The spin of four strongly repelling electrons on a seven-site cluster with 13 bonds

The seven sites have one orbital each, and the 13 bonds are 1–2–…–7, 1–3, 1–4, 1–5, 2–4, 2–5, 3–5 and 4–6. The Hamiltonian is H = −t Σ hᵢⱼ + U Σ nᵢ↑nᵢ↓, where hᵢⱼ = Σσ (c†ᵢσ cⱼσ + h.c.) hops along a bond. Here t = 1, so energies are in units of t.

This finite Hubbard model holds four electrons, and E(S) is its lowest energy with total spin S. Which spin does the ground state have at large U, and from which U on can that be proved?

Each U that suffices for the proof is rounded up, as are bounds marked ≤. Ratios come from the printed numbers.

The one-electron levels are −4.21356, −1.14858, 0.42714, 1 (three times) and 1.93500. The fully polarized state fills the lowest four, for an energy of −3.9350 at any U. Let T be the hopping, P project on states with no doubly occupied site, and Q = 1 − P. At U = ∞ only PTP is left.

S | multiplets in P | in Q | lowest of T | lowest of PTP
0 | 70 | 126 | −10.7243 | −6.50097
1 | 105 | 105 | −9.1486 | −6.48975
2 | 35 | 0 | −3.9350 | −3.93500

The singlet wins at U = ∞, and since that state feels no repulsion, its energy E* ≈ −6.50097 is an upper bound at every U. For another spin, let γ be the height of PTP above E*, and κ the depth of T below E*, so that Q(H − E*)Q ≥ U − κ. With B = QTP, the Schur complement shows that this spin lies above E* once U > κ + ‖B(PTP − E*)⁻¹B†‖, and more crudely once U > κ + ‖B‖²/γ. For S = 1 the crude value is about 2.6476 + 18.68/0.01122. Keeping all of QHQ gives the exact U at which the spin passes E*. Each value is rounded up and verified (0.07 s in all), and covers every larger U. S = 2 has no states in Q, and stays above E*.

S | κ | γ | ‖B‖² | U that suffices: crude | with the resolvent | with all of QHQ
1 | 2.6476 | 0.01122 | 18.68 | 1668 | 1603 | 1595

So the ground state is a singlet for every U ≥ 1595. The crude test asks for 1.05 times that, and the resolvent for 1.01 times. The singlet's own energy is lower at finite U, and an upper bound found at one U holds for all smaller U. Using it in place of E* extends the proof a step at a time.

from U | E(0) ≤ | first other spin to reach it | proved down to U
1595 | −6.5146 | 1 | 718
718 | −6.5311 | 1 | 430
430 | −6.5511 | 1 | 288
288 | −6.5755 | 1 | 205
205 | −6.6051 | 1 | 151
151 | −6.6413 | 1 | 114
114 | −6.6853 | 1 | 86.7
86.7 | −6.7406 | 1 | 66.4

Together these prove S = 0 for all U ≥ 66.4, where we stop. Uncertified values of E(S) − E*, for the spins that depend on U, are:

U | S = 0 | S = 1
10 | −1.494 | −1.126
20 | −0.891 | −0.693
50 | −0.401 | −0.314
100 | −0.209 | −0.160
200 | −0.107 | −0.076
500 | −0.043 | −0.024
1000 | −0.022 | −0.007

Other electron numbers N < 7 go the same way. Near ties at U = ∞ are left undecided.

N | E* | other S | κ | γ | ‖B‖² | U with the resolvent | with all of QHQ
2 | −6.6236 (S = 0) | 1 | −1.2615 | 1.2615 | 0.00 | 0 | 0
3 | −7.3484 (S = 1/2) | 3/2 | −2.4134 | 2.4134 | 0.00 | 0 | 0
5 | −4.6412 (S = 1/2) | 3/2 | 3.5074 | 0.1685 | 18.49 | 111 | 104
5 | the same | 5/2 | −1.7062 | 1.7062 | 0.00 | 0 | 0
6 | −2.594 (S = 0 or 1, within 0.01) | – | – | – | – | – | –